Three qubits on a triangle with YY coupling, and two modes with transverse and anisotropic coupling

With Pauli matrices X, Y, Z and untruncated oscillators a and b, in units of a's quantum,
H = 1.5(Z₁ + Z₂) + 3Z₃ − 0.5(Y₁Y₂ + Y₁Y₃ + Y₂Y₃) + a†a + 2b†b + 0.6(X₁ + X₂ + X₃)(a + a†) + [(0.5X₂ + 0.25iY₂)b† + h.c.].
Bound the ground energy E from below, by sums of squares and by constraints on the ground state's moments.

Bounds are rounded outwards (lower ones down, upper ones up). Gaps and percentages come from the printed numbers, unless stated otherwise.

H is real and commutes with Z₁Z₂Z₃(−1)^(a†a + b†b). A Ritz state with up to 16 quanta gives E ≤ −6.56545592, which is S ≈ 0.456 below the uncoupled level at −6.1095. Dropping the squares A†A with A = 0.6(X₁ + X₂ + X₃) + a and 2A†A with A = 0.25X₂ + 0.125iY₂ + b leaves −1.23625 + 1.5Z₁ + 1.625Z₂ + 3Z₃ − 0.72(X₁X₂ + X₁X₃ + X₂X₃) − 0.5(Y₁Y₂ + Y₁Y₃ + Y₂Y₃), so E ≥ −7.3875, a gap of 1.8 S.

Any other squares A†A may be dropped too, if what remains acts on the qubits alone. Letting A combine a, a†, b, b† and qubit operators of the same symmetry gives −6.6015, closing 96% of that gap. Further terms in A, the best pair first, with the runners-up in brackets:
X₂X₃a and X₂X₃a†: −6.5789, 98% closed (in their place, the pair with X₁X₂a would reach about −6.5807 and that with X₁X₃a −6.5814).
Z₂Z₃b and Z₂Z₃b†: −6.5698, 99% closed (in their place, the pair with Z₂b would reach about −6.5701 and that with X₁X₂b −6.5716).

Pruned and rounded, such a certificate is H = R + Σ Qᵢⱼvᵢ†vⱼ, with Q positive semidefinite and given by its lower triangle:
v = (X₁, iY₁, X₂, iY₂, X₃, iY₃, X₁Z₂, iY₁Z₂, a, a†, b),
Q = [0.555; −0.496, 0.447; 0.406, −0.36, 0.499; −0.267, 0.239, −0.133, 0.163; 0.466, −0.411, 0.389, −0.231, 0.477; −0.362, 0.321, −0.274, 0.182, −0.366, 0.299; 0.141, −0.128, 0.035, −0.073, 0.105, −0.117, 0.12; −0.247, 0.22, −0.184, 0.122, −0.23, 0.184, −0.073, 0.12; 0.308, −0.264, 0.439, −0.144, 0.373, −0.202, −0.134, −0.135, 0.799; 0.292, −0.264, 0.161, −0.144, 0.227, −0.202, 0.134, −0.135, 0, 0.201; 0, 0, 0.5, 0.25, 0, 0, 0, 0, 0, 0, 2].
Expanding reproduces H's terms with oscillators, for example:
X₁a: 0.308 + 0.292 = 0.6
X₂a: 0.439 + 0.161 = 0.6
X₃a: 0.373 + 0.227 = 0.6
X₂b: 0.5
iY₂b: −0.25
a†a: 0.799 + 0.201 = 1
b†b: 2
iY₁a: 0.264 − 0.264 = 0
iY₂a: 0.144 − 0.144 = 0
iY₃a: 0.202 − 0.202 = 0
What remains is R = −2.881 + 0.362Z₁ + 0.512Z₂ + 2.268Z₃ − 0.666X₁X₂ − 0.61Y₁Y₂ − 0.75Z₁Z₂ − 0.932X₁X₃ − 1.142Y₁Y₃ − 0.778X₂X₃ − 0.864Y₂Y₃ − 0.21X₁Z₂X₃ − 0.368Y₁Z₂Y₃, whose lowest eigenvalue gives E ≥ −6.776. This short version closes 74% of the first gap.

Allowing every A that is linear in the oscillators is the same as minimizing ⟨H⟩ over moments of degree 2 with all ⟨A†A⟩ ≥ 0, and gives −6.5654624. An eigenstate also has ⟨[H, O]⟩ = 0, which that optimum violates. Of the most violated cases, these four gain most, with shares from unrounded bounds:
[H, X₁X₃a²] = −1.2(X₁a + X₃a) − 1.2X₁X₂X₃a − 2X₁X₃a² + 6iX₁Y₃a² + 3iY₁X₃a² + i(X₁Y₂Z₃a² + Z₁Y₂X₃a²) has the mean 0.0027. Imposed alone, it closes 3.9% of what is left.
[H, Z₁X₂a] = −0.6Z₁ − 0.6iY₁X₂ − 0.6Z₁X₂X₃ − Z₁X₂a + 3iZ₁Y₂a − i(X₁X₂Y₃a − Z₁Z₂Y₃a) − 1.2i(Y₁X₂a² + Y₁X₂a†a) − 0.5(Z₁Z₂ab − Z₁Z₂b†a) has the mean 8.7e-4. Imposed alone, it closes 3.7% of what is left.
[H, X₁Z₂a] = −0.6Z₂ − 0.6iX₁Y₂ − 0.6X₁Z₂X₃ − X₁Z₂a + 3iY₁Z₂a − i(X₁X₂Y₃a − Z₁Z₂Y₃a) − 1.2i(X₁Y₂a² + X₁Y₂a†a) + 0.5(X₁X₂ab − X₁X₂b†a) − i(X₁Y₂ab + X₁Y₂b†a) has the mean 8.4e-4. Imposed alone, it closes 3.2% of what is left.
[H, Z₁X₂Z₃a] = −0.6Z₁Z₃ − 0.6i(Y₁X₂Z₃ + Z₁X₂Y₃) − Z₁X₂Z₃a + 3iZ₁Y₂Z₃a − 1.2i(Y₁X₂Z₃a² + Y₁X₂Z₃a†a + Z₁X₂Y₃a² + Z₁X₂Y₃a†a) − 0.5(Z₁Z₂Z₃ab − Z₁Z₂Z₃b†a) has the mean −8.3e-4. Imposed alone, it closes 3.1% of what is left.
A ground state has ⟨O†[H, O]⟩ ≥ 0 as well, since O cannot lower its energy. The cases that limit the fourth moments are
O = a²: ⟨1.2(X₁a†²a + X₂a†²a + X₃a†²a) + 2a†²a²⟩ ≤ 0.
O = ab: ⟨0.5X₂a†b†a + 0.25iY₂a†b†a + 0.6(X₁a†b†b + X₂a†b†b + X₃a†b†b) + 3a†b†ab⟩ ≤ 0.
O = b²: ⟨X₂b†²b + 0.5iY₂b†²b + 4b†²b²⟩ ≤ 0.

In the table O runs over the products whose commutator fits the degree, and ⟨Oᵢ†[H, Oⱼ]⟩ is a positive matrix. A row keeps the bound from a subset of its constraints if that came out higher.
constraints | moments | lower bound | gap/S | time
degree 2: squares | 251 | −6.5654624 | 1.4e-5 | 0.1 s
and [H, O] | 251 | −6.5654580 | 4.6e-6 | 0.1 s
and O†[H, O] | 251 | −6.5654580 | 4.6e-6 | 0.6 s
degree 4: squares alone | 1143 | −6.5654624 | 1.4e-5 | 2 s
and O†[H, O] for O = a², ab, b² | 1143 | −6.5654572 | 2.8e-6 | 5 s
and [H, O] | 1143 | −6.56545615 | 5.0e-7 | 6 s
and O†[H, O] | 1143 | −6.56545615* | 5.0e-7 | 40 s
*Proved, but the solver was too inaccurate to tell whether these constraints give more.
Squares of degree 4 alone gain nothing, as their quartic terms cannot cancel. The solver's residuals are bounded with the ground state's ‖aᵏψ‖ ≤ 1.8ᵏ and ‖bᵏψ‖ ≤ 0.375ᵏ, which follow from taking those powers for O. Maximizing ⟨H⟩ under the last row's constraints gives E ≤ −6.5598 with no trial state.

With ⟨H⟩ held below the Ritz bound, the sixth row encloses these moments of the equal mixture of ground states:
moment | first row's optimum (uncertified) | proved
⟨Z₁⟩ | −0.863 | [−0.8628, −0.8627]
⟨Z₂⟩ | −0.825 | [−0.8255, −0.8254]
⟨Z₃⟩ | −0.943 | [−0.9432, −0.9431]
⟨Y₁Y₂⟩ | 0.144 | [0.1441, 0.1442]
⟨Y₁Y₃⟩ | 0.114 | [0.1135, 0.1136]
⟨Y₂Y₃⟩ | 0.112 | [0.1119, 0.1120]
⟨X₁a⟩ | −0.404 | [−0.4038, −0.4037]
⟨X₂a⟩ | −0.407 | [−0.4072, −0.4071]
⟨X₃a⟩ | −0.259 | [−0.2591, −0.2590]